A one-dimensional cluster A₂B with contact forces

The real line holds two bosons A of mass 2 and one particle B of mass 5. H = Σpᵢ²/2mᵢ + Σgᵢⱼδ(xᵢ − xⱼ) over three pairs (ħ = 1), where g(AA) = 1 and g(AB) = −3. Is A₂B stable, and where is the bottom E of its spectrum?

Decimal bounds, including those on the margin of stability, are rounded outwards (lower ones down, upper ones up). Percentages come from the printed bounds.

A pair of reduced mass μ has the cusp exp(−κ|x|), with κ = −μg: κ(AA) = −1 × 1 = −1 and κ(AB) = 3 × 10/7 = 30/7. So AB is bound at −½ × 30/7 × 3 = −45/7.

Hall–Post: the internal kinetic energy is the sum of the pairs' relative ones with weights (mᵢ + mⱼ)/9, and each weight divides that pair's energy. Dropping the AA repulsion leaves E ≥ −2 × (45/7)/(7/9) = −810/49 ≥ −16.5307.

Barta: E is at least the least Hψ/ψ of any positive ψ. The product ψ of the three cusps cancels every δ, and decays in each gap at the rate a = Σκ of the pairs spanning it. With vᵢ = −∂ᵢ ln ψ/mᵢ, the two orderings up to reflection have
ordering | a | v | Hψ/ψ = −Σ½mv² | probability
AAB | 23/7, 60/7 | −23/14, −37/14, 12/7 | −529/196 − 1369/196 − 360/49 = −1669/98 | 23/53
ABA | 23/7, 23/7 | −23/14, 0, 23/14 | −529/196 − 529/196 = −529/98 | 30/53
The least value, in AAB, proves E ≥ −1669/98 ≥ −17.0307. The probabilities go as 1/Πa, halved for ABA with no separate mirror image, and averaging gives E ≤ −7751/742 ≤ −10.4460.

The v need not be a gradient. Squaring ∂ᵢ + mᵢvᵢ proves E ≥ −max Σ½mv² whenever the separation speeds of two neighbours, before and after their exchange, add up to at least −2g: −2 for AA and 6 for AB. The optimum rounds to this, with v reversed and negated in mirror images.
ordering | v | Σ½mv²
AAB | −1.23, −2.23, 1.39 | 11.31605
ABA | −2.38, 0, 2.38 | 11.3288
In AAB, for instance, AA has 2 × (−1) = −2 and AB has 3.62 + 2.38 = 6 with ABA. Hence E ≥ −11.3288.

For an upper bound, let the rate in a gap depend freely on the two groups that it separates: a = 3.9 for A–AB and 8 for B–A₂.
ordering | probability | v | Σ½mv² | contacts Σga
AAB | 0.4937 | −1.95, −2.05, 1.6 | 14.41 | 3.9 − 24 = −20.1
ABA | 0.5063 | −1.95, 0, 1.95 | 7.605 | −11.7 − 11.7 = −23.4
The unrounded entries give E ≤ −10.8089, and sums of 3, 8 and 24 such functions, with identical particles told apart and then symmetrized, give −10.9413, −10.9733 and −10.9781 (0.66 s).

Against E ≤ −10.9781, relative gaps are 51% for Hall–Post, 55% for Barta and 3.1% for the unrounded v, whose bound is −11.3214 (30 ms). Dropping the AA repulsion lowers that to −13.131. Uncertified, the optimum's multipliers (and the trial state) give probability 0.578 (0.522) to AAB and 0.422 (0.478) to ABA, while ⟨δ⟩ is 1.43 (1.76) for AA and 4.01 (3.95) for AB.

Thresholds are −45/7 for A + AB and 0 for B + A₂. So A₂B is stable, by at least 4.5495 and at most 4.8929, against A + AB.